Bazley's bounds for two electrons on a sphere around a magnetic monopole

Two electrons on a sphere that is pierced evenly by five flux quanta have H = ½(π₁² + π₂²) + V, with V = 20/r along the chord r, for unit radius. For a radius of 20 bohr the energy is E/400 hartree. The π are kinetic momenta, every Landau level is kept, and there is no Zeeman term. E is the second level with total angular momentum 0, whose states are spatially antisymmetric.

Bounds are rounded outwards (lower ones down, upper ones up). Gaps come from the printed numbers.

Write the state as f(r) times the free state in the lowest Landau level. On f, H = 5/2 + K + V, and means ⟨…⟩ have the weight r¹¹ on [0, 2]. Here Krᵏ = ¼k(k + 12) rᵏ − k(k + 10) rᵏ⁻², so Kr² = −24 + 7r² and Kr⁴ = −56r² + 16r⁴. ⟨Krᵏ⟩ = 0 and ⟨r⟩ = 24/13 give ⟨r⁻¹⟩ = 6/11, ⟨r²⟩ = 24/7, ⟨r³⟩ = 32/5, ⟨r⁴⟩ = 12, ⟨r⁵⟩ = 384/17, ⟨r⁶⟩ = 128/3, ⟨r⁷⟩ = 1536/19, ⟨r⁸⟩ = 768/5 and ⟨r⁹⟩ = 2048/7.

K has eigenfunctions f₀ = 1, f₁ = 1 − (7/24)r² and f₂ = 1 − (2/3)r² + (3/28)r⁴, at 0, 7 and 16, and ⟨f₁²⟩ = ⟨1 − (7/12)r² + (49/576)r⁴⟩ = 1 − 2 + 49/48 = 1/48 and ⟨f₂²⟩ = ⟨1 − (4/3)r² + (83/126)r⁴ − (1/7)r⁶ + (9/784)r⁸⟩ = 1 − 32/7 + 166/21 − 128/21 + 432/245 = 1/735. If P projects on the first n, Schwarz's inequality gives Bazley's V ≥ P(PV⁻¹P)⁻¹P. K plus this smaller operator is an n × n matrix with all other levels untouched, so its levels are lower bounds. V⁻¹ = r/20 needs
⟨f₀|r|f₀⟩ = ⟨r⟩ = 24/13
⟨f₀|r|f₁⟩ = ⟨r − (7/24)r³⟩ = 24/13 − 28/15 = −4/195
⟨f₁|r|f₁⟩ = ⟨r − (7/12)r³ + (49/576)r⁵⟩ = 24/13 − 56/15 + 98/51 = 38/1105
⟨f₀|r|f₂⟩ = ⟨r − (2/3)r³ + (3/28)r⁵⟩ = 24/13 − 64/15 + 288/119 = −8/23205
⟨f₁|r|f₂⟩ = ⟨r − (23/24)r³ + (19/63)r⁵ − (1/32)r⁷⟩ = 24/13 − 92/15 + 2432/357 − 48/19 = −172/146965
⟨f₂|r|f₂⟩ = ⟨r − (4/3)r³ + (83/126)r⁵ − (1/7)r⁷ + (9/784)r⁹⟩ = 24/13 − 128/15 + 5312/357 − 1536/133 + 1152/343 = 15128/7201285.
Normalized, V⁻¹ ≈ [[0.09231, −0.007106, −0.0004673], [−0.007106, 0.08253, −0.01099], [−0.0004673, −0.01099, 0.07720]], which is inverted before rounding.
For n = 2, inverting and adding K gives [[10.906, 0.939], [0.939, 19.197]], with second eigenvalue 15.0515 + √(4.1455² + 0.939²) ≈ 19.302. Merging all its eigenvalues, 10.801 and 19.302, with the untouched 16, 27, … leaves E − 5/2 ≥ 16.000.
For n = 3, inverting and adding K gives [[10.909, 0.966, 0.204], [0.966, 19.436, 1.776], [0.204, 1.776, 29.207]], with second eigenvalue 19.224 < 27, so E − 5/2 ≥ 19.223.

From above, ⟨1/r − (7/24)r⟩ = 6/11 − 7/13 = 1/143 and ⟨1/r − (7/12)r + (49/576)r³⟩ = 6/11 − 14/13 + 49/90 = 167/12870 give the Ritz matrix [[10.909, 0.969], [0.969, 19.457]], with second eigenvalue 15.183 + √(4.274² + 0.969²) ≈ 19.565. Here are the bounds on E − 5/2, with gaps relative to V's shift of this level, about 12.2.
n | lower | upper | gap
2 | 16.000 | 19.566 | 29%
3 | 19.22389 | 19.22424 | 0.0029%
4 | 19.223976 | 19.224053 | 0.00063%
8 | 19.22401783 | 19.22401817 | 2.8×10⁻⁶%
16 | 19.22401809661 | 19.22401809720 | 4.8×10⁻⁹%
Even functions miss the cusp f′(0)/f(0) = 20/11. Inner projections and Rayleigh–Ritz on 6 powers of r, odd ones included (20 ms), give 19.22401809711 ≤ E − 5/2 ≤ 19.22401809715. Altogether 21.72401809711 ≤ E ≤ 21.72401809715.